Weighted clusters for the spin-1/2 Heisenberg model on the bilayer anisotropic triangular lattice, J = (1, 0.5, −0.5)

Spins 1/2 sit on the infinite bilayer anisotropic triangular lattice. Its 2D cell has two sites (A1, A2), and A1(0,1) is A1 shifted by (0,1) cells. Each cell's seven bonds form three symmetry classes:
class 1, J₁ = 1: A1–A1(0,1), A1–A1(1,−1), A2–A2(0,1), A2–A2(1,−1) (in a layer, making separate nets)
class 2, J₂ = 0.5: A1–A1(1,0), A2–A2(1,0) (in a layer, making chains)
class 3, J₃ = −0.5: A1–A2 (rungs, making dimers)
H = Σ J Sᵢ·Sⱼ counts each bond once, with ħ = 1. Bound the ground-state energy per site, e.

Bounds are rounded outwards (lower ones down, upper ones up), and a tiny safety margin can shift even round values. Unless stated otherwise, gaps and percentages come from the printed numbers.

Let c₁, c₂, c₃ be the means of ⟨S·S⟩ over each class. Then e = 2c₁ + 0.5 c₂ − 0.25 c₃. Adding angular momenta shows −c₃ ≥ −1/4 on a bond, 4c₁ ≥ −3/2 on a four-arm star (A1, A1(0,1), A1(0,−1), A1(1,−1), A1(−1,1)) and 2c₁ + c₂ ≥ −3/4 on a triangle (A1, A1(1,0), A1(0,1)). Multiplying by 0.25, 0.25 and 0.5 and summing gives e ≥ −0.8125.

Any state bounds e from above. These repeat a unit along the given cell vectors, perhaps with commuting or disjoint gates on top, so that interval arithmetic can evaluate them on the infinite lattice.
optimized unit | repeated by | e ≤
four unentangled spins | (1,0) (1,−2) | −0.4375 + 10⁻⁶
four spins with 14 commuting gates exp(−iθSᶻSᶻ), one a bond, in local axes | (1,0) (1,−2) | −0.5781
two 12-site clusters | (3,0) (2,−4) | −0.5521
one 16-site cluster joined by four 4-site gates | (3,−2) (1,2) | −0.5940

For Anderson's cluster bound, spread one cell's total couplings, 4 for c₁, 1 for c₂ and −0.5 for c₃, over the matching terms in a cluster, to make an operator W. Averaged over its symmetry copies, ⟨W⟩ = 2e in the ground state, so e ≥ λ/2 for its lowest eigenvalue λ. The weights can be tuned, and other terms added with weights that cancel over equivalent places, since neither changes that average. These are six of 50 clusters tried with tuned weights, each the best trade-off of bound and simplicity in its size range, except III, picked as a weaker contrast:
I, A1 with five of its seven neighbours: A1, A2, A1(0,1), A1(0,−1), A1(1,−1), A1(−1,1)
II, A1 with five of its seven neighbours and two further sites: A1, A2, A2(1,0), A2(−1,0), A1(0,1), A1(0,−1), A1(1,−1), A1(−1,1)
III, a square with four of its 16 neighbours: A1, A2, A2(1,0), A1(1,0), A1(0,1), A2(0,1), A1(1,−1), A2(1,−1)
IV, a class-3 bond with eight of its twelve neighbours: A1, A2, A1(0,1), A1(0,−1), A2(0,1), A2(0,−1), A1(1,−1), A1(−1,1), A2(1,−1), A2(−1,1)
V, A1 with five of its seven neighbours and six further sites: A1, A2, A1(0,1), A1(0,−1), A1(1,−1), A1(−1,1), A1(1,−2), A1(−1,2), A2(0,1), A2(0,−1), A2(1,−1), A2(−1,1)
VI, a square with twelve of its 16 neighbours: A1, A2, A2(1,0), A1(1,0), A1(0,1), A2(0,1), A1(1,−1), A2(1,−1), A1(0,−1), A2(0,−1), A1(1,1), A1(−1,1), A2(1,1), A2(−1,1), A1(2,−1), A2(2,−1)

The table has certified lower bounds on e, with the number of free weights in brackets. The gap is from a row's best bound to the best trial state's energy, relative to that energy's magnitude, 0.5940.
cluster | sites | bonds by class | equal weights | tuned weights | added pair terms | added four-site terms | gap | seconds
I | 6 | 4+2+1 | −0.6876 | none free | none free | none free | 16% | <0.1
II | 8 | 4+4+1 | −0.8403 | −0.6876 (1) | −0.6876 (2) | none free | 16% | 0.3
III | 8 | 8+2+4 | −0.8852 | −0.8852 (1) | none free | none free | 49% | 0.5
IV | 10 | 8+4+5 | −0.6720 | −0.6543 (1) | none free | none free | 10% | 0.6
V | 12 | 12+4+5 | −0.7477 | −0.6528 (4) | −0.6516 (10) | −0.6498 (115) | 9.4% | 24
VI | 16 | 16+10+8 | −0.6735 | −0.6514 (4) | −0.6467 (8) | not run | 8.9% | 13
On VI, tuned weights close 28% of the gap from −0.6735 and added pair terms 5.9%. The 6 sites of I beat the 8 of III by 0.1976.

Number the sites of V from 1 to 12. Each row's terms share its weight evenly.
for | terms | equal weight | mean in a ground state of that W | tuned weight
c₁ | 1–3, 1–4, 1–5, 1–6 | 4/3 | −0.350 | 2.07
c₁ | 2–9, 2–10, 2–11, 2–12 | 4/3 | −0.249 | 1.83
c₁ | 3–8, 4–7, 5–7, 6–8 | 4/3 | −0.485 | 0.1
c₂ | 3–6, 4–5 | 0.5 | 0.241 | 0.55
c₂ | 9–12, 10–11 | 0.5 | −0.242 | 0.45
c₃ | 1–2 | −0.1 | 0.093 | −0.56
c₃ | 3–9, 4–10, 5–11, 6–12 | −0.4 | 0.101 | 0.06
Equal weights let c₁ be −0.485 on 3–8 but −0.249 on the equivalent 2–9. Tuning gives these two terms the weights 0.025 and 0.46, and both means become −0.354 in a mixture of the tuned W's lowest states. For total Sᶻ = 0, 1, 2, 3, 4, W's lowest levels are −1.3056, −1.3056, −1.3056, −1.2820, −1.2485, and no other sector goes below the least of them. With these rounded weights, interval Cholesky factorization proves W ≥ −1.3056, so e ≥ −0.6528.

That optimum still tells apart operators that the lattice makes equivalent. Added terms equalize the sets (a) and (b) in turn, each the best of up to four tried, using three of the six further free weights.
set | added terms | mean just before its turn | weight
(a) | S·S on 1–9, 1–10, 1–11, 1–12 | −0.164 | 0.164
(a) | S·S on 2–3, 2–4, 2–5, 2–6 | −0.167 | −0.097
(a) | S·S on 7–10, 7–11, 8–9, 8–12 | −0.236 | −0.067
(b) | S·S on 2–7, 2–8 | 0.149 | −0.029
(b) | S·S on 3–11, 4–12, 5–9, 6–10 | 0.177 | 0.029
The seven earlier weights are now 2.587, 1.328, 0.085, 0.659, 0.341, −0.528, 0.028. With this rounding, W ≥ −1.3035, so e ≥ −0.6518, a gain of 0.001. With unrounded weights, the two steps bring 83% and 17% of the gain. The table's −0.6516 comes from a separate certificate, with all ten free weights tuned to seven decimals.

The best lower bound is the table's entry for VI with added pair terms, whose certificate isn't printed. So −0.6467 ≤ e ≤ −0.5940, which is 0.1565 to 0.2092 below the unentangled state's −0.4375. Diagonalizing 20 sites with periods (4,−2) (1,2) gives an uncertified −0.6382.
uncertified mean | optimum of cluster VI | best trial state | difference × coefficient in e
c₁ | −0.3475 | −0.3243 | 0.0464
c₂ | 0.1702 | 0.1952 | 0.0125
c₃ | 0.1470 | 0.1722 | −0.0063
The last column adds up to 0.0526, which differs from cluster VI's gap of 0.0527 owing to rounding.

Retuning cluster V, without added terms, at other values of J₃ gives these bounds, beside its uncertified means:
J₃ | e ≥ | c₁ | c₂ | c₃
−1.1 | −0.7057 | −0.35 | 0.21 | 0.19
−0.9 | −0.6867 | −0.35 | 0.21 | 0.18
−0.7 | −0.6690 | −0.35 | 0.20 | 0.17
−0.3 | −0.6389 | −0.35 | 0.17 | 0.13
−0.1 | −0.6283 | −0.35 | 0.14 | 0.08
0.3 | −0.6459 | −0.37 | 0.23 | −0.19
Used as a trial state at another J₃, the original ground state has energy e + (0.5 c₃)(J₃ + 0.5), which can't be below that row's bound. Since e ≤ −0.5940, J₃ = 0.3 gives c₃ ≥ (−0.6459 + 0.5940)/0.4 ≥ −0.130.